A waveguide of width 4 with three bulges

x | 0 | 4 | 6 | 8 | 10 | 12 | 15 | 17 | 19 | 25
ceiling | 4 | 7 | 7 | 4 | 4 | 6 | 4 | 4 | 7 | 4
floor | 0 | 0 | 0 | 0 | 0 | 0 | 0 | 0 | 0 | 0

Two hard walls run straight between these heights, and level beyond them. Bound the eigenvalues λₙ of −∇² below the continuum.

Bounds are rounded outwards (lower ones down, upper ones up), and all levels with the potential V are rounded down. Gaps and percentages come from the printed numbers.

The continuum's edge is π²/16 = 0.6168503. A cross-section of width w costs at least V = π²/w², so the lowest level of −f″ + Vf is a lower bound. Trial states f(x) times the local transverse ground state instead see W = V + (π²(a² + ab + b²)/3 + (a − b)²/4)/w², where a and b are the floor's and ceiling's slopes. So every level of −f″ + Wf is an upper bound (Born–Huang).

x | w | a, b | Ww²
0 to 4 | 4 to 7 | 0, 3/4 | 19π²/16 + 9/64 = 11.86
4 to 6 | 7 | 0, 0 | π² = 9.870
6 to 8 | 7 to 4 | 0, −3/2 | 7π²/4 + 9/16 = 17.83
8 to 10 | 4 | 0, 0 | π² = 9.870
10 to 12 | 4 to 6 | 0, 1 | 4π²/3 + 1/4 = 13.41
12 to 15 | 6 to 4 | 0, −2/3 | 31π²/27 + 1/9 = 11.44
15 to 17 | 4 | 0, 0 | π² = 9.870
17 to 19 | 4 to 7 | 0, 3/2 | 7π²/4 + 9/16 = 17.83
19 to 25 | 7 to 4 | 0, −1/2 | 13π²/12 + 1/16 = 10.75

At the energy edge − κ², the solution that decays on the left starts with f′/f = κ. By Sturm, a level lies lower exactly if f has a node or ends with f′/f < −κ. In unit steps, integrate with each step's least V at κ = 0.56, and with its largest W at κ = 0.41. The integration carries unrounded values.

to x | w there | least V | f′/f | largest W | f′/f
1 | 19/4 | 0.437 | 0.448 | 0.741 | 0.493
2 | 11/2 | 0.326 | 0.326 | 0.526 | 0.383
3 | 25/4 | 0.253 | 0.206 | 0.392 | 0.234
4 | 7 | 0.201 | 0.083 | 0.304 | 0.065
5 | 7 | 0.201 | −0.021 | 0.201 | −0.191
6 | 7 | 0.201 | −0.129 | 0.201 | −0.582
7 | 11/2 | 0.201 | −0.270 | 0.590 | −1.008
8 | 4 | 0.326 | −0.338 | 1.115 | −2.723
9 | 4 | 0.617 | −0.077 | 0.617 | node
10 | 4 | 0.617 | 0.223 | 0.617 | –
11 | 5 | 0.395 | 0.256 | 0.838 | –
12 | 6 | 0.274 | 0.180 | 0.536 | –
13 | 16/3 | 0.274 | 0.128 | 0.402 | –
14 | 14/3 | 0.347 | 0.152 | 0.525 | –
15 | 4 | 0.453 | 0.257 | 0.715 | –
16 | 4 | 0.617 | 0.439 | 0.617 | –
17 | 4 | 0.617 | 0.518 | 0.617 | –
18 | 11/2 | 0.326 | 0.357 | 1.115 | –
19 | 7 | 0.201 | 0.184 | 0.590 | –
20 | 13/2 | 0.201 | 0.066 | 0.255 | –
21 | 6 | 0.234 | −0.005 | 0.299 | –
22 | 11/2 | 0.274 | −0.035 | 0.356 | –
23 | 5 | 0.326 | −0.012 | 0.430 | –
24 | 9/2 | 0.395 | 0.077 | 0.531 | –
25 | 4 | 0.487 | 0.234 | 0.672 | –

The first ends above −0.56 with no node, so no level is below 0.3032. The second has a node, so λ₁ ≤ 0.4488. These and finer steps give these levels, where with V only the first is a bound:

step | levels with V | with W
1 | 0.3116, 0.3423, 0.4537, 0.5668, 0.6012 | 0.4402, 0.4869
1/4 | 0.3299, 0.3657, 0.4858, 0.5948, 0.616665 | 0.4058, 0.4487, 0.5926
1/32 | 0.3361, 0.3736, 0.4966, 0.6027 | 0.3975, 0.4389, 0.5780

Cutting off a lead 1.5 widths down with a Robin wall of coefficient κ leaves a tail that costs at least its threshold minus κ². So λₙ is at least the smaller of that and the cut region's n-th level, which finite elements bound by Lehmann–Goerisch. The same functions, with tails that decay at the rate κ, give upper bounds. Binding is the edge minus the upper bound.

n | κ | lower | upper | binding/edge | gap/binding
1 | 0.4883 | 0.378286 | 0.378291 | 38.7% | 0.0021%
2 | 0.4513 | 0.413047 | 0.413050 | 33.0% | 0.0015%
3 | 0.2813 | 0.537652 | 0.537656 | 12.8% | 0.0051%

Neumann cuts at x = 0 and 25 leave level 4 at or above 0.6360, so exactly three levels lie below the edge. Of the binding energies of the first three, in steps of 1/32, V gives 118%, 119% and 152%, and W gives 92%, 87% and 49%. The stepped V also has one spurious level.